Bazley's projection for a perturbed oscillator in three dimensions

(a) A particle in three dimensions has H = −∇² + V with V = V₀ + P, V₀ = r²/4 and P = 6r⁴/(r² + 1) (ħ²/2m = 1). E₀ is its lowest energy with angular momentum ℓ = 1. Bound E₀ from below using only matrix elements of 1/P.
(b) As in (a), with P = 6r⁴/(r² + 4).

Bounds are rounded outwards (lower ones down, upper ones up). Gaps and percentages come from the rounded numbers as printed.

(a) Writing ψ = rYf(r), with Y a spherical harmonic, makes f a radial function in 5 dimensions, with ∇²f = f″ + 4f′/r and weight r⁴.

With V₀ alone the levels are eₙ = (1/2)(4n + 5), so E₀ ≥ 5/2. As P > 0, Cauchy–Schwarz gives P ≥ Σ|φᵢ⟩(M⁻¹)ᵢⱼ⟨φⱼ| over the first few eigenfunctions, with Mᵢⱼ = (φᵢ, φⱼ/P). This leaves all other levels unmoved. Here 1/P = 1/(6r²) + 1/(6r⁴). In units of ‖φ₀‖², integrals are averages over e^(−r²/2), with ⟨rⁿ⁺²⟩/⟨rⁿ⟩ = n + 5.

Start with φ₀ = e^(−r²/4):
  M₀₀ = ⟨1/(6r⁴) + 1/(6r²)⟩ = 1/18 + 1/18 = 1/9
The lowest level moves to 5/2 + 9 = 23/2, but e₁ = 9/2 stays put and caps the bound.

Add φ₁ = (1 − r²/5)e^(−r²/4), of energy 9/2 and squared norm 2/5:
  M₀₁ = ⟨1/(6r⁴) + 2/(15r²) − 1/30⟩ = 1/18 + 2/45 − 1/30 = 1/15
  M₁₁ = ⟨1/(6r⁴) + 1/(10r²) − 3/50 + r²/150⟩ = 1/18 + 1/30 − 3/50 + 1/30 = 14/225
On this span the operator is diag(e) + M⁻¹diag(‖φ‖²) = [[277/10, −54/5], [−27, 45/2]]. Its characteristic equation 20E² − 1004E + 6633 = 0 has no root below 7.82, but e₂ = 13/2 stays put and caps the bound.

Add φ₂ = (1 − 2r²/5 + r⁴/35)e^(−r²/4), of energy 13/2 and squared norm 8/35:
  M₀₂ = ⟨1/(6r⁴) + 1/(10r²) − 13/210 + r²/210⟩ = 1/18 + 1/30 − 13/210 + 1/42 = 16/315
  M₁₂ = ⟨1/(6r⁴) + 1/(15r²) − 43/525 + 3r²/175 − r⁴/1050⟩ = 1/18 + 1/45 − 43/525 + 3/35 − 1/30 = 76/1575
  M₂₂ = ⟨1/(6r⁴) + 1/(30r²) − 17/175 + 17r²/525 − 9r⁴/2450 + r⁶/7350⟩ = 1/18 + 1/90 − 17/175 + 17/105 − 9/70 + 3/70 = 8/175
On this span the operator is diag(e) + M⁻¹diag(‖φ‖²) = [[1055/38, −222/19, 12/19], [−555/19, 2031/38, −420/19], [105/38, −735/19, 1297/38]]. Its characteristic equation 152E³ − 17532E² + 464746E − 2521785 = 0 has no root below 7.31, which is under e₃ = 17/2 and so bounds E₀.

Upper bound. Take f = (1 + r²)φ with φ = e^(−3r²/2), where the prefactor cancels the denominator of P. Averaging over the normalized φ², ⟨rⁿ⁺²⟩/⟨rⁿ⟩ = (n + 5)/6, so ⟨r²⟩ = 5/6, ⟨r⁴⟩ = 35/36 and ⟨r⁶⟩ = 35/24. Then
  norm = ⟨r⁴ + 2r² + 1⟩ = 35/36 + 5/3 + 1 = 131/36
  kinetic = ⟨9r⁶ + 6r⁴ + r²⟩ = 105/8 + 35/6 + 5/6 = 475/24
  potential = ⟨25r⁶/4 + 13r⁴/2 + r²/4⟩ = 875/96 + 455/72 + 5/24 = 4505/288
and E₀ ≤ (475/24 + 4505/288)/(131/36) = 10205/1048 < 9.74.

So 7.31 ≤ E₀ ≤ 9.74, a gap of 34% of the shift that P causes (7.19). Numerically (uncertified) E₀ ≈ 9.690. On the same scale the lower bounds 2.50, 4.50, 6.50 and 7.31 miss it by 100%, 72%, 44% and 33%, and the upper by 0.70%.

(b) With V₀ alone the levels are eₙ = (1/2)(4n + 5), so E₀ ≥ 5/2. Here 1/P = 1/(6r²) + 2/(3r⁴).

Start with φ₀ = e^(−r²/4):
  M₀₀ = ⟨2/(3r⁴) + 1/(6r²)⟩ = 2/9 + 1/18 = 5/18
The lowest level moves to 5/2 + 18/5 = 61/10, but e₁ = 9/2 stays put and caps the bound.

Add φ₁ = (1 − r²/5)e^(−r²/4), of energy 9/2 and squared norm 2/5:
  M₀₁ = ⟨2/(3r⁴) + 1/(30r²) − 1/30⟩ = 2/9 + 1/90 − 1/30 = 1/5
  M₁₁ = ⟨2/(3r⁴) − 1/(10r²) − 1/25 + r²/150⟩ = 2/9 − 1/30 − 1/25 + 1/30 = 41/225
On this span the operator is diag(e) + M⁻¹diag(‖φ‖²) = [[1691/86, −324/43], [−810/43, 1287/86]]. Its characteristic equation 172E² − 5956E + 26199 = 0 has no root below 5.17, which is under e₂ = 13/2 and so bounds E₀.

Upper bound. Take f = (4 + r²)φ with φ = e^(−r²), where the prefactor cancels the denominator of P. Averaging over the normalized φ², ⟨rⁿ⁺²⟩/⟨rⁿ⟩ = (n + 5)/4, so ⟨r²⟩ = 5/4, ⟨r⁴⟩ = 35/16 and ⟨r⁶⟩ = 315/64. Then
  norm = ⟨r⁴ + 8r² + 16⟩ = 35/16 + 10 + 16 = 451/16
  kinetic = ⟨4r⁶ + 24r⁴ + 36r²⟩ = 315/16 + 105/2 + 45 = 1875/16
  potential = ⟨25r⁶/4 + 26r⁴ + 4r²⟩ = 7875/256 + 455/8 + 5 = 23715/256
and E₀ ≤ (1875/16 + 23715/256)/(451/16) = 53715/7216 < 7.444.

So 5.170 ≤ E₀ ≤ 7.444, a gap of 46% of the shift that P causes (4.90). Numerically (uncertified) E₀ ≈ 7.3977. On the same scale the lower bounds 2.500, 4.500 and 5.170 miss it by 100%, 59% and 45%, and the upper by 0.94%.